Ground state of a quantum graph with one independent loop and nine Dirichlet ends

The wires are AB, AK, BC, CD, CF, DE, EG, FH, FI, GJ, HK, AO, BO, DO, EO, GO, HO, IO, IO, KO of length 1. On each, the Hamiltonian is −d²/dx². At an end marked O, ψ = 0. At the vertices A to K, ψ is continuous and its outgoing slopes add up to zero. Bound the lowest level λ₁.

Bounds are rounded outwards (lower ones down, upper ones up), and the tabulated energies are rounded up. Gaps come from the printed bounds.

The total length is 20, and cutting GJ would isolate a part from O, so rearrangement onto an interval with one free end gives λ₁ ≥ π²/1600 ≥ 0.00616.

The torsion function w solves −w″ = 1. Its vertex values, named after the vertices, obey Σ(own − neighbour's)/ℓ = Σℓ/2, summed over a vertex's wires, of lengths ℓ:

6A − 2B − 2K = 3
−2A + 6B − 2C = 3
−2B + 6C − 2D − 2F = 3
−2C + 6D − 2E = 3
−2D + 6E − 2G = 3
−2C + 6F − 2H − 2I = 3
−2E + 6G − 2J = 3
−2F + 6H − 2K = 3
−2F + 6I = 3
−2G + 2J = 1
−2A − 2H + 6K = 3

So (A, B, C, D, E, F, G, H, I, J, K) = (209, 237, 319, 240, 218, 297, 231, 229, 160, 292, 207)/122.

wire | ℓ | w, with x from the first end | maximum | ∫w | ∫w²
AB | 1 | 209/122 + 89x/122 − x²/2 | 1.979 at x = 89/122 | 1.911 | 3.658
AK | 1 | 209/122 + 59x/122 − x²/2 | 1.830 at x = 59/122 | 1.788 | 3.199
BC | 1 | 237/122 + 143x/122 − x²/2 | 2.615 at C | 2.362 | 5.618
CD | 1 | 319/122 − 9x/61 − x²/2 | 2.615 at C | 2.374 | 5.674
CF | 1 | 319/122 + 39x/122 − x²/2 | 2.6658 at x = 39/122 | 2.608 | 6.805
DE | 1 | 120/61 + 39x/122 − x²/2 | 2.018 at x = 39/122 | 1.960 | 3.847
EG | 1 | 109/61 + 37x/61 − x²/2 | 1.971 at x = 37/61 | 1.923 | 3.702
FH | 1 | 297/122 − 7x/122 − x²/2 | 2.434 at F | 2.239 | 5.041
FI | 1 | 297/122 − 38x/61 − x²/2 | 2.434 at F | 1.956 | 3.934
GJ | 1 | 231/122 + x − x²/2 | 2.393 at J | 2.227 | 4.981
HK | 1 | 229/122 + 39x/122 − x²/2 | 1.928 at x = 39/122 | 1.870 | 3.502
AO | 1 | 209/122 − 74x/61 − x²/2 | 1.713 at A | 0.940 | 1.129
BO | 1 | 237/122 − 88x/61 − x²/2 | 1.943 at B | 1.055 | 1.428
DO | 1 | 120/61 − 179x/122 − x²/2 | 1.967 at D | 1.067 | 1.462
EO | 1 | 109/61 − 157x/122 − x²/2 | 1.787 at E | 0.977 | 1.222
GO | 1 | 231/122 − 85x/61 − x²/2 | 1.893 at G | 1.030 | 1.361
HO | 1 | 229/122 − 84x/61 − x²/2 | 1.877 at H | 1.022 | 1.339
IO | 1 | 80/61 − 99x/122 − x²/2 | 1.311 at I | 0.739 | 0.691
IO | 1 | 80/61 − 99x/122 − x²/2 | 1.311 at I | 0.739 | 0.691
KO | 1 | 207/122 − 73x/61 − x²/2 | 1.697 at K | 0.932 | 1.109

For a positive function, the least value of −w″/w is a lower bound (Barta), so λ₁ ≥ 1/max w ≥ 0.3751. As a trial state, w gives λ₁ ≤ ∫w/∫w² ≈ 31.72/60.39, at most 0.5253.

Grounding one more vertex (ψ = 0 there) gives a lowest level of at most λ₂. The new torsion function peaks at 2.366 for A, 2.323 for B, 57/26 for C, 2.04498 for D, 2.414 for E, 2.308 for F, 2.560 for G, 2.361 for H, 102/43 for I, 2.614 for J and 2.388 for K. With D grounded it has A = 53/34, B = 27/17, C = 29/17, E = 1, F = 69/34, G = 3/2, H = 29/17, I = 20/17, J = 2, K = 27/17 and peaks on CF and on FH, so Barta gives λ₂ ≥ 0.489.

With more digits, the energy of w is 31.720/60.394 ≈ 0.5252, and its variance is 20/60.394 − 0.5252² ≈ 0.0553. Temple's inequality needs λ₂ above that energy, so 0.489 is of no use with w. Each further step solves −v″ = w and replaces w by v. The table gives its energy and variance, and Temple's bound both with λ₂ ≥ 0.489 and with λ₂ ≥ 0.681, which an exact count of levels proves.

step | upper | variance | lower, with 0.489 | with 0.681 | smaller gap/upper | time so far
1 | 0.5253 | 0.0553 | no bound | 0.1701 | 68% | <1 ms
2 | 0.5148 | 0.00089 | no bound | 0.5094 | 1.0% | 3 ms
3 | 0.51415 | 8.03×10⁻⁵ | no bound | 0.51366 | 0.095% | 5 ms
4 | 0.5140644 | 1.13×10⁻⁵ | no bound | 0.513996 | 0.013% | 7 ms